A ±J spin glass on the kagome lattice, repeating every 12 sites

The infinite kagome lattice consists of the integer points (x, y) with x and y not both even, with metric R² = x² + xy + y². Spins σ = ±1 have H = −Σ J σσ′, with bonds on the pairs at R² = 1. The couplings have periods (4,0) and (0,4). A cell's sites are a (1,0), b (3,0), c (0,1), d (1,1), e (2,1), f (3,1), g (1,2), h (3,2), i (0,3), j (1,3), k (2,3), l (3,3). Two letters name a bond, which may cross into the next cell. Unless listed, J = 1.

Sample 1: J = −1 on aj, cf, hl.
Sample 2: J = −1 on cd, eg, ij, il.
Sample 3: J = −1 on cd, ch, hk.
Sample 4: J = −1 on ac, aj, bl, ch, eg, gj, il.

Bound each sample's ground-state energy per cell, E₀, over all configurations of the infinite lattice.

Per cell, E = −S + 2W, where S is the sum of the strengths |J|, and W is that sum over the broken (positive) terms. A loop with a negative product of J is frustrated: it must break a bond. If such loops are weighted so that those through each term add to at most its strength, their total weight is at most W. Those tried here repeat no letter, and loops must close in the infinite lattice.

Sample 1 has S = 24. Its shortest candidates have 3 terms (ajk, cfh, hkl), and the best weights give W ≥ 3.
The certificate puts weight 1 on ajk, cfh, hkl. So E₀ ≥ −24 + 2·3 = −18.
Setting σ = +1 on the whole cell breaks aj, cf, hl, so W = 3 and E₀ = −18. A ground state can break terms with spare strength only at zero density, and here these are ac, ad, be, bf, bi, bl, cd, de, dg, ef, eg, gi, gj, ij, il.

Sample 2 has S = 24. Its shortest candidates have 3 terms (acd, bil, deg, gij), and the best weights give W ≥ 4.
The certificate puts weight 1 on acd, bil, deg, gij. So E₀ ≥ −24 + 2·4 = −16.
Setting σ = +1 on the whole cell breaks cd, eg, ij, il, so W = 4 and E₀ = −16. Strength is spare on aj, ak, be, bf, cf, ch, ef, fh, hk, hl, jk, kl.

Sample 3 has S = 24. Its shortest candidates have 3 terms (acd, cfh, hkl), and the best weights give W ≥ 3.
The certificate puts weight 1 on acd, cfh, hkl. So E₀ ≥ −24 + 2·3 = −18.
Setting σ = +1 on the whole cell breaks cd, ch, hk, so W = 3 and E₀ = −18. Strength is spare on aj, ak, be, bf, bi, bl, de, dg, ef, eg, gi, gj, ij, il, jk.

Sample 4 has S = 24. Its shortest candidates have 3 terms (acd, ajk, cfh, deg, gij), and the best weights give W ≥ 5.
The certificate puts weight 1 on acd, ajk, cfh, deg, gij. So E₀ ≥ −24 + 2·5 = −14.
Setting σ = −1 only on b, c, e, f, i, j breaks cd, de, fh, gi, jk, so W = 5 and E₀ = −14. Strength is spare on be, bf, bi, bl, ef, hk, hl, il, kl.

All this took 0.09 s.